Stretching zero-point energy of BeBr₂

Consider the 2 bonds of BeBr₂, leaving out all other motion: 1 and 2 are Be–Br (1.958 Å, a = 1.4 Å⁻¹). With Δrᵢ a bond's extension and aᵢ its Morse parameter, let xᵢ = aᵢΔrᵢ ∈ ℝ, pᵢ = −i∂/∂xᵢ and yᵢ = 1 − exp(−xᵢ). Wilson's kinetic matrix and B3LYP/def2-TZVPP force constants, rounded and without couplings under 0.4%, give symmetric matrices g and f. In cm⁻¹, H = p·gp + y·fy, with

p·gp = 4.085(p₁² + p₂²) − 7.333p₁p₂,
y·fy = 32520(y₁² + y₂²) + 2195y₁y₂.

Bound its lowest eigenvalue E. All claims are about this model, not about experiment.

Bounds, including any figure marked "at least" or "at most", are rounded outwards (lower ones down, upper ones up); within lower bounds, ε and d·η/2 are rounded up, and the bonds' energies down, while the full N is shrunk slightly. The percentages below come from the printed numbers.

Uncoupled, each bond would be a Morse oscillator with energy √(gᵢᵢfᵢᵢ) − gᵢᵢ/4, in all 2·363.457 = 726.914. Since |2gᵢⱼpᵢpⱼ| ≤ ε(gᵢᵢpᵢ² + gⱼⱼpⱼ²) for ε = |gᵢⱼ|/√(gᵢᵢgⱼⱼ), and likewise for f, paying for the cross terms leaves the shares (0.102, 0.102) of the gᵢᵢ and (0.966, 0.966) of the fᵢᵢ. So E ≥ 2·114.3 = 228.6, and with one quantum in bond 1 the next level is at least 456.58.

Completing a square with any vector field F(x) gives p·gp ≥ div F − F·g⁻¹F. Take F = N(y − η) for a matrix N with diagonal d, so that div F = Σdᵢ(1 − yᵢ), and put η = f⁻¹d/2. What remains is a quadratic form, and

E ≥ tr N − d·η/2 whenever f − Nᵀg⁻¹N ⪰ 0.

For N = diag(118.6, 118.6) that matrix has the pivots 14800, 14.2, and E ≥ 237.2 − 0.21. The choice N = √(gf) makes the matrix vanish. Its trace is half the sum of the harmonic frequencies 237.2, 987.1, which before their rounding is at least 612.14. It has d = (306.07, 306.07) and η = (0.00455, 0.00455), whose unrounded values give d·η/2 ≤ 1.40. A rounded version that passes the test exactly is N = [306.06, −187.45; −187.45, 306.06], which gives 610.72.

From above, take the product of exp(−bᵢ(1 − mᵢ)xᵢ + bᵢyᵢ), with b = (89.22, 89.22) and means ⟨y⟩ = m = (0.00542, 0.00542). Its energy is 362.49 (kinetic) + 362.52 (variances) + 1.98 (m·fm). Ritz's method multiplies it by polynomials in y. Each distance below is to the best opposite bound, 610.74 or 611.03, relative to the anharmonic correction 1.40.

method | bound | distance | time
N diagonal | ≥ 236.99 | 26700% | 20 ms
N full (4 entries) | ≥ 610.74 | 21% | <1 ms
degree 0 (1 function) | ≤ 727.0 | 8300% | 10 ms
degree 2 (6 functions) | ≤ 638.8 | 2000% | 10 ms
degree 4 (15 functions) | ≤ 619.8 | 647% | 10 ms
degree 6 (28 functions) | ≤ 614.1 | 240% | 10 ms
degree 8 (45 functions) | ≤ 612.2 | 104% | 20 ms
degree 12 (91 functions) | ≤ 611.15 | 29% | 20 ms
degree 16 (153 functions) | ≤ 611.04 | 21% | 20 ms
degree 24 (325 functions) | ≤ 611.03 | 21% | 20 ms

Temple's inequality cannot start, since 456.58 is 154 below the trial energy. So 610.74 ≤ E ≤ 611.03 for BeBr₂, and the uncoupled value is too high by at least 110.

Relative to the diagonal, bonds 1 and 2 are coupled by −0.898 in g and 0.034 in f, and their y's have correlation −0.631 in the Ritz state. Ignoring it costs at most 380 from below (N diagonal) and at most 120 from above (a product).

Gaps and ratios use the printed bounds unless stated. Intermediate decimals and uncertified values are each rounded from full precision. The final lower bound is that of the full N, kept to eight decimals. The rounded N that is printed proves less.